Partition function of an Ising ferromagnet on a random graph

Spins σ = ±1 on sites a to h have H = −ΣJσσ′ over 15 bonds.
J = 1: ab, ag, ah, bf, bh, cd, cf, dg, eg, fg
J = 2: ae, ch, ef, fh
J = 3: dh
Bound ln Z at kT = 4.

Bounds are rounded outwards (lower ones down, upper ones up), and the gaps between them come from the printed numbers.

As a trial state, keep only the tree ae, bf, ch, dh, ef, eg, fh. Correlations multiply along it, with t₁ = tanh(1/4) = 0.2449, t₂ = tanh(1/2) = 0.4621 and t₃ = tanh(3/4) = 0.6351, so the other bonds' J⟨σσ⟩ are: ab via ef, t₁t₂²; ag via e, t₁t₂; ah via ef, t₂³; bh via f, t₁t₂; cd via h, t₂t₃; cf via h, t₂²; dg via hfe, t₁t₂²t₃; fg via e, t₁t₂. Gibbs–Bogoliubov adds (3t₁t₂ + t₂² + t₂t₃ + t₁t₂² + t₂³ + t₁t₂²t₃)/T to 8 ln 2 + 4 ln cosh(1/2) + 2 ln cosh(1/4) + ln cosh(3/4), so ln Z ≥ 6.603. Retuning the tree's correlations gives 6.821, with eg moving most, to 0.62.

If a random tree contains each bond with probability ρ, then H is the mean of tree models with couplings J/ρ, and convexity bounds ln Z from above. With the three trees
ae, ah, bf, cd, cf, dg, dh
ab, ag, ch, dh, ef, fg, fh
ae, bh, ch, dh, ef, eg, fh
equally likely, ln Z ≤ 8 ln 2 + 7 ln cosh(3/4) ≤ 7.354. Weighting all spanning trees by Π|J| makes ρ = |J| times the effective resistance: it runs from about 0.36 on fg to about 0.70 on dh. The unrounded values give 7.414.

Any n sites can hold Σρ ≤ n − 1, and within that limit the best ρ evens out |J|/ρ. The densest part is the whole graph, with Σ|J| = 21 for seven tree bonds. So ln Z ≤ 8 ln 2 + 7 ln cosh(3/4) ≤ 7.354, whatever the signs.

Splitting Z by the relative signs of some spins merges them into one, which feels the sum of their fields. Each line bounds one branch's ln Z with its own best ρ, after any constant ΣJσσ′/T among the merged spins.
a = f: field 2b + c + 4e + 2g + 3h; 7 ln 2 + ln cosh(1) + 4 ln cosh(7/8) + ln cosh(3/4) ≤ 6.9124
a = −f: field −c − h; 7 ln 2 + 2 ln cosh(3/4) + ln cosh(1/2) + 3 ln cosh(1/4) ≤ 5.5815
a = f = d: field 2b + 2c + 4e + 3g + 6h; 6 ln 2 + ln cosh(3/2) + 3 ln cosh(1) + ln cosh(3/4) ≤ 6.57394
a = f = −d: field 2b + 4e + g; 6 ln 2 + ln cosh(1) + 3 ln cosh(1/2) + ln cosh(1/4) ≤ 4.98394
a = −f = d: field g + 2h; 6 ln 2 + 2 ln cosh(1/2) + 3 ln cosh(1/4) ≤ 4.49191
a = −f = −d: field −2c − g − 4h; 6 ln 2 + 2 ln cosh(1) + 3 ln cosh(1/4) ≤ 5.11924
a = f = d = e: field 2b + 2c + 4g + 6h; 1 + 5 ln 2 + ln cosh(3/2) + 2 ln cosh(1) + ln cosh(3/4) ≤ 6.4471
a = f = d = −e: field 2b + 2c + 2g + 6h; −1 + 5 ln 2 + ln cosh(3/2) + ln cosh(1) + ln cosh(3/4) + ln cosh(1/2) ≤ 4.1334
a = f = −d = e: field 2b + 2g; 1 + 5 ln 2 + 3 ln cosh(1/2) + ln cosh(1/4) ≤ 4.8571
a = f = −d = −e: field 2b; −1 + 5 ln 2 + 2 ln cosh(1/2) + ln cosh(1/4) ≤ 2.7369
a = −f = d = e: field 2g + 2h; 5 ln 2 + 3 ln cosh(1/2) + ln cosh(1/4) ≤ 3.8571
a = −f = d = −e: field 2h; 5 ln 2 + 2 ln cosh(1/2) + ln cosh(1/4) ≤ 3.7369
a = −f = −d = e: field −2c − 4h; 5 ln 2 + 2 ln cosh(1) + ln cosh(1/4) ≤ 4.3643
a = −f = −d = −e: field −2c − 2g − 4h; 5 ln 2 + 2 ln cosh(1) + ln cosh(1/2) + ln cosh(1/4) ≤ 4.4844
The table sums Z over these branches and those of further splits, giving each its own retuned tree for the lower bound. The spins are picked greedily for the upper bound, in an untimed search. Gaps are relative to ln Z − 8 ln 2, which by enumeration is 1.431.
spins merged | ln Z ≥ | ln Z ≤ | gap | time
af | 6.938 | 7.147 | 15% | 0.06 s
afd | 6.962 | 7.020 | 4.1% | 0.07 s
afde | 6.967 | 6.998 | 2.2% | 0.09 s
afdeh | 6.976 | 6.977 | 0.070% | 0.02 s

Of six rings of 3 bonds, none is frustrated; of eleven rings of 4 bonds, none is frustrated. Enumeration gives the levels −21 (×2), −15 (×2), −13 (×4), −11 (×6), … and ln Z = 6.976. Bethe's choice ρ = 1 gives 6.593, which the bounds already show to be too low. At other temperatures, without branching, ln Z is bounded as follows.
T | tree ≥ | exact | reweighted ≤
16 | 5.60 | 5.62 | 5.67
8 | 5.79 | 5.86 | 6.03
2 | 11.29 | 11.32 | 11.54
1 | 21.69 | 21.70 | 21.72